17 strictly correlated electrons in an exponential cloud

In continuous three-dimensional space, 17 electrons have a density ρ ∝ exp(−2r). Pairs at distance d repel with w = 1/d. V is the least mean repulsion of any plan, a joint distribution of the 17 positions with density ρ.

Bounds on V are rounded outwards (lower ones down, upper ones up), and percentages come from the printed numbers unless stated otherwise. Each ⟨1/r⟩_k is rounded up.

A simple plan puts electron k in the k-th concentric shell of unit charge, in a random direction. By Newton's theorem it sees the inner ones as central charges, so V ≤ Σ(k − 1)⟨1/r⟩_k ≤ 1·1.95 + 2·1.53 + 3·1.29 + 4·1.13 + 5·1.01 + 6·0.903 + 7·0.820 + 8·0.749 + 9·0.685 + 10·0.628 + 11·0.574 + 12·0.523 + 13·0.473 + 14·0.421 + 15·0.363 + 16·0.278 ≤ 82.6.

Upper bounds. The mean number N(r) within r is 1, 2, … at r = 0.438, 0.593, 0.720, 0.836, 0.946, 1.05, 1.16, 1.28, 1.40, 1.53, 1.67, 1.82, 2.01, 2.24, 2.54, 3.04. Cut ρ into 1700 thin shells of equal weight, deal them into 100 equally likely configurations, optimize each one's angles and rotate it at random. Placing electrons at N(r) = t, 1 + t, 2 + t, … for 0 < t < 1 gives V ≤ 72.885, the zigzag t, 2 − t, 2 + t, 4 − t, 4 + t, … gives 72.780, and annealing the deal gives 72.759 (9 s).

Lower bounds. Suppose w ≥ g = u(r) + u(r′) + Σ_{l≤L} K_l(r, r′) P_l(cos θ) at all radii and mutual angles θ, where each kernel K_l is positive semidefinite. Summed over all pairs and self-pairs, its term is a sum of squared multipole moments, which average at least those of ρ (zero for l > 0). So V ≥ 16∫ρu + ½∬ρρK₀ − ½Σ∫ρK_l(r, r). A semidefinite program finds g in 20 radial splines, and interval arithmetic checks it everywhere, lowering it slightly where needed. Gaps to the best plan are relative to its repulsion:
L | unknowns | V ≥ | gap | time | g at r = r′ = 1.3
0 | 210 | 53.597 | 26% | 5 s | 0.385
1 | 420 | 68.785 | 5.5% | 7 s | 0.542 + 0.235 cos θ
2 | 630 | 71.572 | 1.6% | 10 s | 0.590 + 0.303 cos θ + 0.098 P₂
3 | 840 | 72.547 | 0.29% | 12 s | 0.624 + 0.369 cos θ + 0.171 P₂ + 0.058 P₃
4 | 1050 | 72.664 | 0.13% | 15 s | 0.636 + 0.393 cos θ + 0.203 P₂ + 0.082 P₃ + 0.020 P₄
6 | 1470 | 72.666 | 0.13% | 22 s | 0.636 + 0.392 cos θ + 0.203 P₂ + 0.081 P₃ + 0.020 P₄
Terms of g under 0.0005 in size are left out.

So 72.666 ≤ V ≤ 72.759. What follows is uncertified. In the best plan, multipole fluctuations account for 4% of the unrounded gap (l = 1), 6% (l = 2), 7% (l = 3) and 11% (l = 4). The rest is any other l, w − g on the plan's pairs, and discretization.

The bound's derivative approximates the Kantorovich potential v = δV/δρ; a trap −v would balance the repulsion. The last three columns are averages over the best plan, for an electron at r and for the count within r:
r | N(r) | ρ | v − v(4.1) | r² × outward force | distance to nearest neighbour | count's variance
0.23 | 0.20 | 3.4 | 9.84 | 0.12 | 0.80 | 0.2
0.35 | 0.58 | 2.7 | 9.51 | 0.38 | 0.80 | 0.2
0.64 | 2.35 | 1.5 | 8.39 | 1.77 | 0.83 | 0.6
0.85 | 4.13 | 0.99 | 7.46 | 3.25 | 0.88 | 0.3
1 | 5.50 | 0.73 | 6.80 | 4.39 | 0.98 | 0.8
1.2 | 7.31 | 0.49 | 5.95 | 5.91 | 1.0 | 0.7
1.4 | 9.02 | 0.33 | 5.17 | 7.32 | 1.2 | 0.5
1.7 | 11.22 | 0.18 | 4.14 | 9.14 | 1.3 | 0.6
2 | 12.95 | 0.099 | 3.27 | 10.58 | 1.6 | 0.4
2.4 | 14.58 | 0.045 | 2.32 | 11.98 | 1.8 | 0.7
3.4 | 16.41 | 0.0060 | 0.722 | 14.04 | 2.6 | 0.2
4.1 | 16.80 | 0.0015 | 0 | 14.69 | 3.2 | 0.2

How closely the rounded series for g follow w at r = r′ = 1.3 (rounded and not yet lowered, they can slightly exceed it):
θ | w | L = 1 | L = 2 | L = 4 | L = 6
15° | 2.947 | 0.769 | 0.971 | 1.278 | 1.276
30° | 1.486 | 0.746 | 0.914 | 1.130 | 1.129
45° | 1.005 | 0.708 | 0.829 | 0.942 | 0.941
60° | 0.769 | 0.660 | 0.729 | 0.765 | 0.765
75° | 0.632 | 0.603 | 0.629 | 0.631 | 0.631
90° | 0.544 | 0.542 | 0.541 | 0.542 | 0.542
105° | 0.485 | 0.481 | 0.472 | 0.484 | 0.484
120° | 0.444 | 0.425 | 0.426 | 0.444 | 0.444
150° | 0.398 | 0.338 | 0.389 | 0.396 | 0.398
180° | 0.385 | 0.307 | 0.385 | 0.384 | 0.386

Each program's dual is a relaxed pair distribution. In any plan 17 + 2⟨Σ_{i<j} P_l(cos θ)⟩ is a mean square, but these distributions need to keep it nonnegative only for l ≤ L:
l | L = 1 | L = 2 | L = 4 | L = 6 | plan
1 | 0.1 | 0.2 | 0.3 | 0.3 | 0.3
2 | −113 | 0.8 | 0.7 | 0.7 | 1.0
3 | 39 | −102 | 2.6 | 2.9 | 4
4 | 108 | 109 | 9 | 9 | 6
5 | −10 | 1.8 | 12 | 12 | 11
6 | −49 | 79 | 56 | 57 | 45